Which orbitals give the best lower bound from a few operators: the π electrons of the cyclopentadienide ion

The cyclopentadienide ion (C₅H₅⁻, SMILES c1cc[cH-]c1, with its heavy atoms numbered from the left). Bond lengths in Å: C1–C2, C2–C3, C4–C5, C1–C5 1.39. We keep 6 electrons in 5 delocalized RHF/6-31G orbitals, named by their main parts, and freeze the other 30. Filled in the mean field: 1 = p(C1) + p(C2) + p(C3) + p(C4) + p(C5), 2 = p(C2) + p(C3) − p(C4) − p(C5), 3 = p(C1) − p(C3) − p(C4). Empty: 4 = p(C2) − p(C3) + p(C4) − p(C5), 5 = p(C1) − p(C2) − p(C5).

Let a_p and b_p remove an up and a down electron from orbital p, and E_pq = a_p†a_q + b_p†b_q. Then H = Σ h_pq E_pq + ½ Σ (pq|rs) (E_pq E_rs − δ_qr E_ps) is defined by these rounded integrals, with h_pq = h_qp and (pq|rs) = (qp|rs) = (rs|pq). Any others are set to zero. That can drop small repulsion integrals. With that and the rounding, this H is only a model of the active space. Energies are in millihartree.
h11 = −1733, h22 = −1523, h33 = −1522, h44 = −1262, h55 = −1262
(11|11) = 336, (11|22) = 325, (11|33) = 325, (11|44) = 340, (11|55) = 340, (22|22) = 340, (22|33) = 295, (22|44) = 334, (22|55) = 334, (33|33) = 340, (33|44) = 334, (33|55) = 334, (44|44) = 416, (44|55) = 305, (55|55) = 416
(12|12) = 87, (13|13) = 87, (14|14) = 48, (15|15) = 48, (23|23) = 23, (24|24) = 69, (25|25) = 69, (34|34) = 69, (35|35) = 69, (45|45) = 55
(22|15) = −32, (22|24) = 20, (22|35) = −20, (33|15) = 32, (33|24) = −20, (33|35) = 20, (44|13) = −65, (44|24) = −50, (44|35) = −50, (55|13) = 65, (55|24) = 50, (55|35) = 50
(12|25) = −62, (12|34) = 62, (12|45) = −65, (13|24) = 62, (13|35) = 62, (14|23) = 32, (14|25) = −32, (14|34) = −32, (15|24) = −32, (15|35) = 32, (23|25) = −20, (23|34) = −20, (24|35) = 23, (25|34) = −23, (25|45) = 50, (34|45) = −50

E₀ is the lowest energy of this finite-basis H for 6 electrons with total spin 0. ⟨H⟩ is linear in the moments γ_pq = ⟨E_pq⟩ and Γ(pq|rs) = ⟨E_pq E_rs⟩ − δ_qr γ_ps, the spin-free one- and two-electron reduced density matrices (RDMs). As H is real, we can take the state to be real, with γ_pq = γ_qp and Γ(pq|rs) = Γ(rs|pq) = Γ(qp|sr). Minimizing ⟨H⟩ over all values of the moments that meet a chosen set of necessary conditions is a semidefinite program, and gives a lower bound (the variational 2-RDM method, or bootstrap).

Our operators are the excitations E_pq, the triplet excitations M_pq = √6 b_p†a_q, the singlet pairs S_pq = b_q a_p + b_p a_q, the triplet pairs T_pq = √6 a_q a_p, the hole pairs S† and T†, and c_p = √2 a_p and c†. The square roots only clear fractions. Averaging a state over all directions of its spin leaves γ and Γ unchanged, so we always do so, for trial states too. Then γ and Γ determine the averages of our operators' products. Normal ordering gives
⟨S_pq†S_rs⟩ = Γ(pr|qs) + Γ(ps|qr)
⟨T_pq†T_rs⟩ = Γ(pr|qs) − Γ(ps|qr)
For holes, add 2δ_pq w_rs + 2δ_rs w_pq − δ_ps w_rq − δ_rq w_ps to each Γ(pq|rs), where w = δ − γ.

The N-representability conditions that we impose are:
- Sum rules, two for the number of electrons and one for the total spin: Σ γ_pp = 6, Σ_r Γ(pq|rr) = 5γ_pq and Σ_r Γ(pr|rq) = −γ_pq.
- Box bounds: 0 ≤ γ_pp ≤ 2, 0 ≤ Γ(pp|qq) ≤ 4, and any other γ is within ±1 and Γ within ±2.
- ⟨A†A⟩ ≥ 0 for each single operator A above.
- The square O†O has ⟨O†O⟩ ≥ 0 for every real combination O of the operators in a chosen basis, so that their moment matrix ⟨A†B⟩ is positive semidefinite. It has a block for each type of operator, and the constant 1 counts as type E. Complete blocks give the P (S, T), Q (S†, T†) and G (E, M) conditions.

This H is small enough to diagonalize, so we do that first. To make a trial state, we take the main kets of the exact lowest state, and optimize and round their amplitudes. This trial state, which we don't normalize, gives an upper bound. In its kets, pq creates the singlet pair a_p†b_q† + a_q†b_p†, and pp creates a_p†b_p†.
ψ = 200|11 22 33⟩ − 16|11 22 44⟩ − 16|11 22 55⟩ − 16|11 33 44⟩ − 16|11 33 55⟩ − 9|12 33 45⟩ − 9|13 22 44⟩ + 9|13 22 55⟩ − 8|22 33 44⟩ − 8|22 33 55⟩ − 5|11 24 35⟩ + 5|11 25 34⟩ + 4|11 44 55⟩
Its energy is U ≈ −5198.174, and its correlation energy, counted from its first ket, is 44. The orbitals hold 1.98, 1.96, 1.96, 0.05 and 0.05 electrons. By the gap we mean U minus the lower bound, and by a gain or loss a rise or fall of the lower bound. We also solve with complete blocks beforehand, and use that bound and E₀ to judge our progress and decide when to stop.

We start with these operators in the basis:
Complete blocks: E, M
The bound is then −5221.07.

A complete block is the same condition in any orbitals, but a few operators are not, and nor are the box bounds. We add up to 14 operators in these orbitals, and then start again in localized orbitals that span the same space. To set that budget, we made a first run in each set of orbitals, not shown here. Each could go past 14 operators while its gap was still large, but had to stop once it had 26 or more. They added 14 and 15 respectively. We took the smallest number, but at least 14. At each step we look for single operators or small groups that would rule out the current minimizer, and shortlist them, mainly by cheap estimates that use ψ. We try each candidate by solving again, and keep the one that raises the bound most per operator. Those that we show or work through are picked afterwards: the winner, and a sample that favours large gains and violations. Choices are made before rounding, and ties or very near ties are broken arbitrarily. Gains, losses and computed bounds follow from the rounded gaps, so a very small gain or loss shows as zero. Moments, matrix entries, weights and other diagnostics are each rounded from unrounded values, so they can disagree in the last digits, or show as zero when small. Numbers are computed in floating point unless they are called proved. Proved bounds are rounded outwards, and the windows between them come from the printed numbers, as do percentages. By the minimizer we mean the optimal moments, taken near their analytic centre if they aren't unique.

If a square averages to −v at the minimizer, forcing it up to zero should raise the bound by about kv²/2, where k is its stiffness. A new operator often gains more than that, since it allows other squares too. One extra solve gives the stiffness of every square: 1/k = gᵀ(∇²Φ)⁻¹g, where g is the gradient of that average with respect to the independent moments, and Φ = −μ Σ log det is the interior-point solver's barrier, summed over the blocks and scalar inequalities, at the central path's point with μ = gap/200.

Step 1. The gap is 22.90. We try 22 candidates, and show 7.
(a) The minimizer has γ55 = 0.083 (0.051 in ψ) and Γ(15|51) = −0.061 (−0.040 in ψ; coefficient 48 in ⟨H⟩, counting every term with this moment). For A = S15† and B = S24†,
⟨A†A⟩ = 2 − γ11 − γ55 + Γ(11|55) + Γ(15|51) = 0.004
⟨A†B⟩ = Γ(12|54) + Γ(14|52) = 0.0138, ⟨B†B⟩ = 2 − γ22 − γ44 + Γ(22|44) + Γ(24|42) = 0.012
So O = A − 0.8B has ⟨O†O⟩ = −0.010, against 0.0011 in ψ.
Adding S15† and S24† would give the enlarged matrix the lowest eigenvalue −0.0064, whose eigenvector's square has stiffness 3800, which suggests a gain of 0.08. They gain 0.12.
(b) The minimizer has Γ(34|34) = −0.33 (−0.16 in ψ; coefficient 69 in ⟨H⟩) and Γ(35|35) = −0.33 (−0.16 in ψ; coefficient 69 in ⟨H⟩). For A = S22†, B = S33†, C = S44† and D = S55†,
⟨A†A⟩ = 4 − 4γ22 + 2Γ(22|22) = 0.11
⟨A†B⟩ = 2Γ(23|23) = 0.02, ⟨B†B⟩ = 4 − 4γ33 + 2Γ(33|33) = 0.11
⟨A†C⟩ = 2Γ(24|24) = −0.66, ⟨B†C⟩ = 2Γ(34|34) = −0.66, ⟨C†C⟩ = 4 − 4γ44 + 2Γ(44|44) = 3.83
⟨A†D⟩ = 2Γ(25|25) = −0.66, ⟨B†D⟩ = 2Γ(35|35) = −0.66, ⟨C†D⟩ = 2Γ(45|45) = 0.04, ⟨D†D⟩ = 4 − 4γ55 + 2Γ(55|55) = 3.83
So O = A + B + 0.3C + 0.3D has ⟨O†O⟩ = −0.63, against 0.16 in ψ.
Adding S22†, S33†, S44† and S55† would give eigenvalue −0.29 and stiffness 160, so we expect 6.7. They gain 8.35.
Gains from other candidates: S22, S33 and S44 → 1.17; S22, S33, S44 and S55 → 4.86; S11†, S22† and S55† → 0.73; S15† and S35† → 0.23; T15†, T24† and T35† → 1.54.
We keep S22†, S33†, S44† and S55†.

The dual solution is a certificate: it writes ⟨H⟩ as the bound plus nonnegative terms, such as weighted squares. A term's slack is its value in ψ, so the slacks add up to the gap and show where the bound, or ψ, falls short. In a tight certificate, an operator's square can therefore have a large weight only if the operator nearly annihilates ψ. A certificate's split into squares isn't unique, so squares that we quote in different places can come from different splits.

Step 2. The gap is 14.55. We try 11 candidates, and show 6.
Slack in each block or other part of the certificate, leaving out any that rounds to zero: single operators 0.8, E 9.7, M 3.2, S† 0.9.
The off-diagonal moments that lower the minimizer's energy most, relative to ψ, are Γ(15|15) = −0.17 (−0.08 in ψ; coefficient 48 in ⟨H⟩), Γ(14|14) = −0.17 (−0.08 in ψ; coefficient 48 in ⟨H⟩), Γ(34|34) = −0.22 (−0.16 in ψ; coefficient 69 in ⟨H⟩) and Γ(35|35) = −0.22 (−0.16 in ψ; coefficient 69 in ⟨H⟩).
add | lowest eigenvector of the enlarged matrix | eigenvalue −v | eigenvector's square in ψ | k | kv²/2 | gain
S11† | 0.8 S11† + 0.4 S33† + 0.4 S22† + 0.2 S44† + … | −0.10 | 0.029 | 170 | 0.85 | 1.27
S15† | 0.8 S15† − 0.4 S33† + 0.4 S22† + … | −0.0028 | 0.0081 | 2000 | 0.01 | 0.03
T13†, T15†, T24† | 0.9 T15† − 0.5 T24† + 0.2 T13† | −0.020 | 0.016 | 1200 | 0.24 | 0.37
T14†, T25† | 0.9 T14† − 0.5 T25† | −0.018 | 0.016 | 1100 | 0.18 | 0.29
T15†, T24† | 0.9 T15† − 0.5 T24† | −0.018 | 0.016 | 1100 | 0.18 | 0.28
T15†, T24†, T35† | 0.8 T15† − 0.4 T24† + 0.4 T35† | −0.040 | 0.0017 | 1600 | 1.3 | 1.83
We keep S11†. Since S11† puts an electron into the nearly full orbital 1, it nearly annihilates ψ, and its square averages to only 0.012 there. The new certificate has S11† in the square of S33† + S22† + 0.42 S11† + 0.24 S55† + …, with weight 24, and its cross terms with S11† supply 10 of the coefficient 48 of Γ(15|15) in ⟨H⟩.

Step 3. The gap is 13.28. We try 13 candidates, and show 7.
Terms with most slack, taking at most one from each block: the square of E13 + 0.62 E24 + 0.62 E35 − 0.62 E44 + … with weight 110 has 3.4; the square of M33 − M15 + 0.57 M24 − 0.57 M35 + … with weight 27 has 1.1; the square of S33† + S22† + 0.42 S11† + 0.24 S44† + … with weight 24 has 0.8.
(a) The minimizer has γ44 = 0.074 (0.051 in ψ). For A = T14†, B = T25† and C = T34†,
⟨A†A⟩ = 6 − 3γ11 − 3γ44 + Γ(11|44) − Γ(14|41) = 0.012
⟨A†B⟩ = Γ(12|45) − Γ(15|42) = 0.036, ⟨B†B⟩ = 6 − 3γ22 − 3γ55 + Γ(22|55) − Γ(25|52) = 0.05
⟨A†C⟩ = −3γ13 + Γ(13|44) − Γ(14|43) = 0.037, ⟨B†C⟩ = Γ(23|54) − Γ(24|53) = −0.024, ⟨C†C⟩ = 6 − 3γ33 − 3γ44 + Γ(33|44) − Γ(34|43) = 0.05
So O = A − 0.6B − 0.6C has ⟨O†O⟩ = −0.057, against 0.0028 in ψ.
Adding T14†, T25† and T34† would give eigenvalue −0.032 and stiffness 1700, so we expect 0.87. They gain 1.16.
(b) The minimizer has γ55 = 0.074 (0.051 in ψ). For A = S15† and B = S35†,
⟨A†A⟩ = 2 − γ11 − γ55 + Γ(11|55) + Γ(15|51) = 0
⟨A†B⟩ = −γ13 + Γ(13|55) + Γ(15|53) = −0.020, ⟨B†B⟩ = 2 − γ33 − γ55 + Γ(33|55) + Γ(35|53) = 0.022
So O = A + 0.6B has ⟨O†O⟩ = −0.016, against 0.0003 in ψ.
Adding S15† and S35† would give eigenvalue −0.016 and stiffness 4400, so we expect 0.56. They gain 1.17, and separately they gain 0.04 and 0.00.
(c) The minimizer has γ55 = 0.074 (0.051 in ψ) and Γ(13|55) = −0.028 (−0.021 in ψ; coefficient 130 in ⟨H⟩). For A = S15†, B = S35† and C = S13†,
⟨A†A⟩ = 2 − γ11 − γ55 + Γ(11|55) + Γ(15|51) = 0
⟨A†B⟩ = −γ13 + Γ(13|55) + Γ(15|53) = −0.020, ⟨B†B⟩ = 2 − γ33 − γ55 + Γ(33|55) + Γ(35|53) = 0.022
⟨A†C⟩ = −γ35 + Γ(11|35) + Γ(13|51) = 0, ⟨B†C⟩ = −γ15 + Γ(13|35) + Γ(15|33) = −0.020, ⟨C†C⟩ = 2 − γ11 − γ33 + Γ(11|33) + Γ(13|31) = 0.02
So O = A + 0.8B + 0.4C has ⟨O†O⟩ = −0.028, against 0.0036 in ψ.
Adding S13†, S15† and S35† would give eigenvalue −0.024 and stiffness 2500, so we expect 0.72. They gain 1.91, and separately they gain 0.10, 0.04 and 0.00.
Gains from other candidates: S13† → 0.10; S13†, S24† and S35† → 1.69; S13† and S35† → 0.51; T15† and T24† → 0.08.
We keep S13†, S15† and S35†. Since S35† puts an electron into the nearly full orbital 3, it nearly annihilates ψ, and its square averages to only 0.027 there. The new certificate has S35† in the square of S15† + 0.79 S35† + 0.35 S13† + 0.14 S22† + …, with weight 98, and its cross terms with S35† supply 55 of the coefficient 124 of Γ(13|35) in ⟨H⟩.

In tables, O combines the new operators, and perhaps some already in the basis, so that its square has a negative average at the minimizer.

Steps 4 to 6, showing only what we keep:
step | gap | add | O | ⟨O†O⟩ | in ψ | gain
4 | 11.37 | S24† | S24† + S35† + 0.6 S13† | −0.032 | 0.0056 | 0.91
5 | 10.46 | S12†, S25†, S34†, S45† | S12† + 0.8 S34† − 0.7 S25† − 0.1 S45† | −0.062 | 0.0007 | 2.34
6 | 8.12 | S14† | S14† − 0.6 S25† | −0.019 | 0.0003 | 1.67

With 14 operators added, the bound is −5204.62 and the gap is 6.45.

The sum-of-squares certificate for the conditions that we chose, rounded to rational numbers and verified in exact arithmetic, proves E₀ ≥ −5204.63. These are some of its main squares:
weight | operator | slack
70 | E24 + 0.8 E13 − 0.59 E44 + 0.51 E55 + … | 1.6
30 | M35 − 0.74 M24 + 0.63 M15 − 0.38 M33 + … | 0.3
30 | M25 + 0.76 M34 − 0.51 M14 + 0.23 M23 + … | 0.4

With the trial state, we have proved −5204.63 ≤ E₀ ≤ −5198.17, a window of 6.46, or 15% of ψ's correlation energy. Our earlier diagonalization gave E₀ ≈ −5198.51, so the lower bound is off by 6.12 and the upper by 0.34.

Now take localized orbitals. In terms of the first set of orbitals χ, they are:
1 = π(C2–C1–C5) ≈ 0.62χ1 + 0.78χ3
2 = π(C2–C3) ≈ 0.55χ1 + 0.71χ2 − 0.44χ3
3 = π(C4–C5) ≈ 0.55χ1 − 0.71χ2 − 0.44χ3
4 = π*(C1–C2–C3) ≈ −0.71χ4 + 0.71χ5
5 = π*(C1–C5–C4) ≈ 0.71χ4 + 0.71χ5
The integrals are rounded afresh, so E₀ may change a little:
h11 = −1604, h22 = −1587, h33 = −1587, h44 = −1262, h55 = −1262, h12 = −73, h13 = −73, h23 = −65
(11|11) = 415, (11|22) = 278, (11|33) = 278, (11|44) = 336, (11|55) = 336, (22|22) = 408, (22|33) = 283, (22|44) = 387, (22|55) = 285, (33|33) = 408, (33|44) = 285, (33|55) = 387, (44|44) = 416, (44|55) = 305, (55|55) = 416
(12|12) = 29, (13|13) = 29, (14|14) = 61, (15|15) = 61, (23|23) = 32, (24|24) = 88, (25|25) = 38, (34|34) = 38, (35|35) = 88, (45|45) = 55
(11|12) = 12, (11|13) = 12, (11|14) = 49, (11|15) = 49, (11|23) = −29, (11|24) = −39, (11|25) = 9, (11|34) = 9, (11|35) = −39, (11|45) = 63, (22|12) = 21, (22|13) = −24, (22|14) = −50, (22|23) = 18, (22|24) = 28, (22|25) = −50, (22|34) = 40, (22|35) = 11, (22|45) = −32, (33|12) = −23, (33|13) = 21, (33|15) = −50, (33|23) = 18, (33|24) = 11, (33|25) = 40, (33|34) = −50, (33|35) = 28, (33|45) = −32, (44|12) = 31, (44|13) = −26, (44|14) = −28, (44|15) = 28, (44|23) = 2, (44|24) = −9, (44|25) = −40, (44|34) = 40, (44|35) = 9, (55|12) = −26, (55|13) = 31, (55|14) = 28, (55|15) = −28, (55|23) = 2, (55|24) = 9, (55|25) = 40, (55|34) = −40, (55|35) = −10
(12|13) = −18, (12|14) = −20, (12|15) = 14, (12|23) = −12, (12|24) = −35, (12|25) = −14, (12|34) = 20, (12|35) = 7, (12|45) = 11, (13|14) = 14, (13|15) = −20, (13|23) = −12, (13|24) = 7, (13|25) = 20, (13|34) = −14, (13|35) = −35, (13|45) = 11, (14|15) = 31, (14|24) = 7, (14|25) = 18, (14|34) = −21, (14|35) = −8, (14|45) = 28, (15|24) = −8, (15|25) = −21, (15|34) = 18, (15|35) = 7, (15|45) = 28, (23|24) = 36, (23|25) = −8, (23|34) = −8, (23|35) = 36, (23|45) = −32, (24|25) = −16, (24|34) = −6, (24|45) = −40, (25|34) = −30, (25|35) = −6, (25|45) = 9, (34|35) = −16, (34|45) = 9, (35|45) = −40

As before, we first diagonalize H, solve with complete blocks, and make a trial state:
ψ = 200|11 22 33⟩ − 21|11 22 55⟩ − 21|11 33 44⟩ − 13|22 33 44⟩ − 13|22 33 55⟩ − 9|22 33 45⟩ + 7|11 25 34⟩ − 6|11 22 44⟩ − 6|11 33 55⟩ − 6|12 33 55⟩ − 6|13 22 44⟩ + 5|11 22 45⟩ + 5|11 33 45⟩ − 4|14 25 33⟩ − 4|15 22 34⟩ + 3|11 44 55⟩ − 2|11 23 44⟩ − 2|11 23 55⟩ + 2|22 44 55⟩ + 2|33 44 55⟩ + |14 22 35⟩ + |15 24 33⟩
Its energy is U ≈ −5193.726, and its correlation energy, counted from its first ket, is 45. The orbitals hold 1.97, 1.97, 1.97, 0.05 and 0.05 electrons, each rounded separately.

With the same starting basis, the bound is −5217.19.

Steps 1 and 2, showing only what we keep:
step | gap | add | O | ⟨O†O⟩ | in ψ | gain
1 | 23.46 | S22†, S33†, S44†, S55† | S22† + S33† + 0.3 S44† + 0.3 S55† | −0.52 | 0.23 | 5.04
2 | 18.42 | S11† | S11† + 0.7 S22† + 0.2 S44† + 0.2 S55† | −0.17 | 0.073 | 3.11

Step 3. The gap is 15.31. We try 18 candidates, and show 7.
Slack by part: single operators 0.2, E 10.5, M 3.6, S† 1.0.
Off the diagonal, the energy is lowered most by Γ(35|35) = −0.27 (−0.20 in ψ; coefficient 88 in ⟨H⟩), Γ(24|24) = −0.27 (−0.20 in ψ; coefficient 88 in ⟨H⟩), Γ(14|14) = −0.17 (−0.13 in ψ; coefficient 61 in ⟨H⟩) and Γ(15|15) = −0.17 (−0.13 in ψ; coefficient 61 in ⟨H⟩).
add | eigenvector | −v | in ψ | k | kv²/2 | gain
S12† | 0.7 S12† − 0.7 S33† − 0.2 S11† − 0.2 S55† + … | −0.048 | 0.012 | 570 | 0.66 | 0.80
S13† | 0.7 S13† − 0.7 S22† − 0.2 S11† − 0.2 S44† + … | −0.047 | 0.012 | 560 | 0.62 | 0.76
S23† | 0.7 S23† − 0.5 S11† − 0.3 S22† − 0.3 S33† + … | −0.038 | 0.018 | 700 | 0.51 | 0.73
S24† | 0.8 S24† + 0.5 S33† − 0.2 S11† − 0.08 S22† + … | −0.0082 | 0.010 | 1400 | 0.05 | 0.12
S35† | 0.8 S35† + 0.5 S22† − 0.2 S11† − 0.08 S33† + … | −0.0082 | 0.010 | 1400 | 0.05 | 0.11
T14†, T15† | 0.7 T14† + 0.7 T15† | −0.0017 | 0.017 | 1600 | <0.01 | 0.00
T24†, T35† | 0.7 T24† − 0.7 T35† | −0.025 | 0.0077 | 1600 | 0.50 | 0.78
We keep S12†, which puts a singlet pair into π(C2–C1–C5) and π(C2–C3). The new certificate has S12† in the square of S33† + 0.75 S11† + 0.63 S22† − 0.58 S12† + 0.26 S55† + …, with weight 20, and its cross terms with S12† supply −12 of the coefficient −42 of Γ(15|25) in ⟨H⟩.

Step 4. The gap is 14.51. We try 18 candidates, and show 9.
Terms with most slack: the square of E55 − 0.87 E44 + 0.82 E33 − 0.79 E34 + … with weight 47 has 3.9; the square of M14 + 0.95 M15 + 0.8 M35 + 0.58 M24 + … with weight 15 has 1.1.
(a) The minimizer has γ44 = 0.077 (0.050 in ψ) and γ55 = 0.076 (0.050 in ψ). For A = S24†, B = S35†, C = S23† and D = S45†,
⟨A†A⟩ = 2 − γ22 − γ44 + Γ(22|44) + Γ(24|42) = 0
⟨A†B⟩ = Γ(23|45) + Γ(25|43) = −0.011, ⟨B†B⟩ = 2 − γ33 − γ55 + Γ(33|55) + Γ(35|53) = 0
⟨A†C⟩ = −γ34 + Γ(22|34) + Γ(23|42) = −0.005, ⟨B†C⟩ = −γ25 + Γ(23|35) + Γ(25|33) = −0.005, ⟨C†C⟩ = 2 − γ22 − γ33 + Γ(22|33) + Γ(23|32) = 0.017
⟨A†D⟩ = −γ25 + Γ(24|45) + Γ(25|44) = −0.01, ⟨B†D⟩ = −γ34 + Γ(34|55) + Γ(35|54) = −0.01, ⟨C†D⟩ = Γ(24|35) + Γ(25|34) = 0.13, ⟨D†D⟩ = 2 − γ44 − γ55 + Γ(44|55) + Γ(45|54) = 1.89
So O = A + B + 0.5C − 0.02D has ⟨O†O⟩ = −0.029, against 0.0012 in ψ.
Adding S23†, S24†, S35† and S45† would give eigenvalue −0.057 and stiffness 680, so we expect 1.1. They gain 2.55.
(b) The minimizer has γ44 = 0.077 (0.050 in ψ) and γ55 = 0.076 (0.050 in ψ). For A = T24†, B = T14† and C = T15†,
⟨A†A⟩ = 6 − 3γ22 − 3γ44 + Γ(22|44) − Γ(24|42) = 0.011
⟨A†B⟩ = −3γ12 + Γ(12|44) − Γ(14|42) = −0.028, ⟨B†B⟩ = 6 − 3γ11 − 3γ44 + Γ(11|44) − Γ(14|41) = 0.05
⟨A†C⟩ = Γ(12|54) − Γ(14|52) = −0.020, ⟨B†C⟩ = −3γ45 + Γ(11|45) − Γ(14|51) = −0.043, ⟨C†C⟩ = 6 − 3γ11 − 3γ55 + Γ(11|55) − Γ(15|51) = 0.04
So O = A + 0.8B + 0.8C has ⟨O†O⟩ = −0.063, against 0.0069 in ψ.
Adding T14†, T15† and T24† would give eigenvalue −0.029 and stiffness 2100, so we expect 0.88. They gain 1.26.
Gains from other candidates: S13† → 0.51; S14† → 0.03; S15† → 0.10; S23† → 0.59; S23† and S45† → 0.66; S35† → 0.20; T24† and T35† → 0.56.
We keep S23†, S24†, S35† and S45†.

Step 5. The gap is 11.96. We try 12 candidates, and show 7.
(a) The minimizer has γ44 = 0.073 (0.050 in ψ) and γ55 = 0.071 (0.050 in ψ). For A = T24† and B = T35†,
⟨A†A⟩ = 6 − 3γ22 − 3γ44 + Γ(22|44) − Γ(24|42) = 0.008
⟨A†B⟩ = Γ(23|45) − Γ(25|43) = 0.041, ⟨B†B⟩ = 6 − 3γ33 − 3γ55 + Γ(33|55) − Γ(35|53) = 0.012
So O = A − 0.9B has ⟨O†O⟩ = −0.056, against 0.014 in ψ.
Adding T24† and T35† would give eigenvalue −0.031 and stiffness 1400, so we expect 0.67. They gain 0.72.
(b) The minimizer has γ44 = 0.073 (0.050 in ψ). For A = T24† and B = T14†,
⟨A†A⟩ = 6 − 3γ22 − 3γ44 + Γ(22|44) − Γ(24|42) = 0.008
⟨A†B⟩ = −3γ12 + Γ(12|44) − Γ(14|42) = −0.028, ⟨B†B⟩ = 6 − 3γ11 − 3γ44 + Γ(11|44) − Γ(14|41) = 0.041
So O = A + 0.6B has ⟨O†O⟩ = −0.011, against 0.022 in ψ.
Adding T14† and T24† would give eigenvalue −0.0086 and stiffness 2200, so we expect 0.08. They gain 0.13.
(c) The minimizer has γ44 = 0.073 (0.050 in ψ). For A = S24† and B = S14†,
⟨A†A⟩ = 2 − γ22 − γ44 + Γ(22|44) + Γ(24|42) = 0.002
⟨A†B⟩ = −γ12 + Γ(12|44) + Γ(14|42) = −0.019, ⟨B†B⟩ = 2 − γ11 − γ44 + Γ(11|44) + Γ(14|41) = 0.014
So O = A + 0.7B has ⟨O†O⟩ = −0.018, against 0.0013 in ψ.
Adding S14† would give eigenvalue −0.019 and stiffness 3200, so we expect 0.58. It gains 1.17.
Gains from other candidates: S13† → 0.45; S15† → 1.12; T24†, T25† and T35† → 0.92; T24†, T34† and T35† → 0.91.
We keep S14†, which puts a singlet pair into π(C2–C1–C5) and π*(C1–C2–C3). The new certificate has S14† in the square of S24† + 0.74 S14† − 0.28 S12† − 0.24 S22† + …, with weight 79, and its cross terms with S14† supply −117 of the coefficient −146 of γ12 in ⟨H⟩.

Step 6. The gap is 10.79. We try 9 candidates, and show 7.
Terms with most slack: the square of E44 + 0.99 E22 + 0.66 E35 − 2.49 + … with weight 71 has 3.2; the square of M14 + 0.82 M35 + 0.66 M24 + 0.58 M33 + … with weight 21 has 0.9.
(a) The minimizer has γ44 = 0.069 (0.050 in ψ) and Γ(15|42) = −0.018 (−0.009 in ψ; coefficient −16 in ⟨H⟩). For A = S14†, B = S25† and C = S12†,
⟨A†A⟩ = 2 − γ11 − γ44 + Γ(11|44) + Γ(14|41) = 0.018
⟨A†B⟩ = Γ(12|45) + Γ(15|42) = −0.0270, ⟨B†B⟩ = 2 − γ22 − γ55 + Γ(22|55) + Γ(25|52) = 0.029
⟨A†C⟩ = −γ24 + Γ(11|24) + Γ(12|41) = 0.002, ⟨B†C⟩ = −γ15 + Γ(12|25) + Γ(15|22) = 0.006, ⟨C†C⟩ = 2 − γ11 − γ22 + Γ(11|22) + Γ(12|21) = 0.02
So O = A + 0.8B − 0.3C has ⟨O†O⟩ = −0.0089, against 0.016 in ψ.
Adding S25† would give eigenvalue −0.013 and stiffness 2700, so we expect 0.23. It gains 0.43.
(b) The minimizer has γ55 = 0.071 (0.050 in ψ). For A = S35† and B = S15†,
⟨A†A⟩ = 2 − γ33 − γ55 + Γ(33|55) + Γ(35|53) = 0.004
⟨A†B⟩ = −γ13 + Γ(13|55) + Γ(15|53) = −0.019, ⟨B†B⟩ = 2 − γ11 − γ55 + Γ(11|55) + Γ(15|51) = 0.012
So O = A + 0.8B has ⟨O†O⟩ = −0.019, against 0.0017 in ψ.
Adding S15† would give eigenvalue −0.018 and stiffness 3600, so we expect 0.58. It gains 0.95.
(c) The minimizer has Γ(13|44) = 0.033 (0.013 in ψ; coefficient −52 in ⟨H⟩) and Γ(15|42) = −0.018 (−0.009 in ψ; coefficient −16 in ⟨H⟩). For A = S25, B = S14 and C = S34,
⟨A†A⟩ = Γ(22|55) + Γ(25|52) = 0.052
⟨A†B⟩ = Γ(12|45) + Γ(15|42) = −0.0270, ⟨B†B⟩ = Γ(11|44) + Γ(14|41) = 0.043
⟨A†C⟩ = Γ(23|54) + Γ(24|53) = 0.0341, ⟨B†C⟩ = Γ(13|44) + Γ(14|43) = 0.0189, ⟨C†C⟩ = Γ(33|44) + Γ(34|43) = 0.056
So O = A + 0.9B − 0.9C has ⟨O†O⟩ = −0.0084, against 0.034 in ψ.
Adding S14, S25 and S34 would give eigenvalue −0.0033 and stiffness 2800, so we expect 0.02. They gain 0.02.
Gains from other candidates: S13† → 0.71; S34† → 0.05; T15† and T35† → 0.00; T24†, T34† and T35† → 0.74.
We keep S15†, which puts a singlet pair into π(C2–C1–C5) and π*(C1–C5–C4).

Step 7. The gap is 9.84. We try 7 candidates, and show 6.
Off the diagonal, the energy is lowered most by Γ(24|24) = −0.26 (−0.20 in ψ; coefficient 88 in ⟨H⟩), Γ(35|35) = −0.25 (−0.20 in ψ; coefficient 88 in ⟨H⟩), Γ(15|15) = −0.16 (−0.13 in ψ; coefficient 61 in ⟨H⟩) and Γ(14|14) = −0.156 (−0.126 in ψ; coefficient 61 in ⟨H⟩).
add | eigenvector | −v | in ψ | k | kv²/2 | gain
S13† | 0.7 S13† − 0.6 S22† − 0.1 S44† − 0.1 S35† + … | −0.042 | 0.0059 | 770 | 0.68 | 1.07
S25† | 0.6 S14† + 0.5 S25† − 0.4 S22† + 0.3 S33† + … | −0.010 | 0.0028 | 3300 | 0.17 | 0.32
S25†, S34† | 0.6 S25† − 0.5 S34† + 0.3 S14† + 0.3 S33† + … | −0.027 | 0.0007 | 2800 | 1.0 | 2.12
S34† | 0.5 S15† − 0.5 S33† + 0.4 S34† + 0.3 S11† + … | −0.0070 | 0.0021 | 4000 | 0.10 | 0.23
T15†, T24† | 0.9 T24† + 0.4 T15† | −0.0016 | 0.020 | 1200 | <0.01 | 0.00
T24†, T35† | 0.8 T24† − 0.7 T35† | −0.024 | 0.0078 | 1500 | 0.43 | 0.45
We keep S13†, which puts a singlet pair into π(C2–C1–C5) and π(C4–C5).

Step 8. The gap is 8.77. We try 2 candidates.
Slack by part: E 5.7, M 1.8, S† 1.3.
(a) The minimizer has γ44 = 0.068 (0.050 in ψ) and γ55 = 0.068 (0.050 in ψ). For A = S14†, B = S15† and C = S25†,
⟨A†A⟩ = 2 − γ11 − γ44 + Γ(11|44) + Γ(14|41) = 0.021
⟨A†B⟩ = −γ45 + Γ(11|45) + Γ(14|51) = −0.0210, ⟨B†B⟩ = 2 − γ11 − γ55 + Γ(11|55) + Γ(15|51) = 0.021
⟨A†C⟩ = Γ(12|45) + Γ(15|42) = −0.024, ⟨B†C⟩ = −γ12 + Γ(12|55) + Γ(15|52) = 0.004, ⟨C†C⟩ = 2 − γ22 − γ55 + Γ(22|55) + Γ(25|52) = 0.036
So O = A + 0.7B + 0.5C has ⟨O†O⟩ = −0.010, against 0.0004 in ψ.
Adding S25† would give eigenvalue −0.013 and stiffness 3300, so we expect 0.28. It gains 0.48.
(b) The minimizer has γ55 = 0.068 (0.050 in ψ) and γ44 = 0.068 (0.050 in ψ). For A = S15†, B = S14† and C = S34†,
⟨A†A⟩ = 2 − γ11 − γ55 + Γ(11|55) + Γ(15|51) = 0.021
⟨A†B⟩ = −γ45 + Γ(11|45) + Γ(14|51) = −0.0210, ⟨B†B⟩ = 2 − γ11 − γ44 + Γ(11|44) + Γ(14|41) = 0.021
⟨A†C⟩ = Γ(13|54) + Γ(14|53) = −0.024, ⟨B†C⟩ = −γ13 + Γ(13|44) + Γ(14|43) = 0.003, ⟨C†C⟩ = 2 − γ33 − γ44 + Γ(33|44) + Γ(34|43) = 0.036
So O = A + 0.7B + 0.5C has ⟨O†O⟩ = −0.011, against 0.0004 in ψ.
Adding S34† would give eigenvalue −0.013 and stiffness 3300, so we expect 0.28. It gains 0.49.
We keep S34†, which puts a singlet pair into π(C4–C5) and π*(C1–C2–C3).

With 14 operators added, the bound is −5202.01 and the gap is 8.28.

The sum-of-squares certificate for the conditions that we chose, rounded to rational numbers and verified in exact arithmetic, proves E₀ ≥ −5202.01. These are some of its main squares:
weight | operator | slack
63 | E24 + 0.68 E33 + 0.65 E22 − 2.65 + … | 1.3
56 | S11† + 0.39 S14† + 0.35 S15† + 0.31 S33† + … | 0.5
40 | M35 + 0.4 M22 + 0.37 M15 + 0.33 M14 + … | 0.5

With the trial state, we have proved −5202.01 ≤ E₀ ≤ −5193.72, a window of 8.29, or 18% of ψ's correlation energy. Our earlier diagonalization gave E₀ ≈ −5194.28, so the lower bound is off by 7.73 and the upper by 0.56.

Each set of orbitals has its own trial state, and complete blocks would leave them gaps of 3.51 and 3.71. So to compare them, we give how far each gap is above that:
operators added, at most | delocalized orbitals | localized orbitals
0 | 19.39 | 19.75
3 | 19.39 | 19.75
6 | 9.77 | 10.80
8 | 7.86 | 10.80
11 | 6.95 | 7.08
14 | 2.94 | 4.57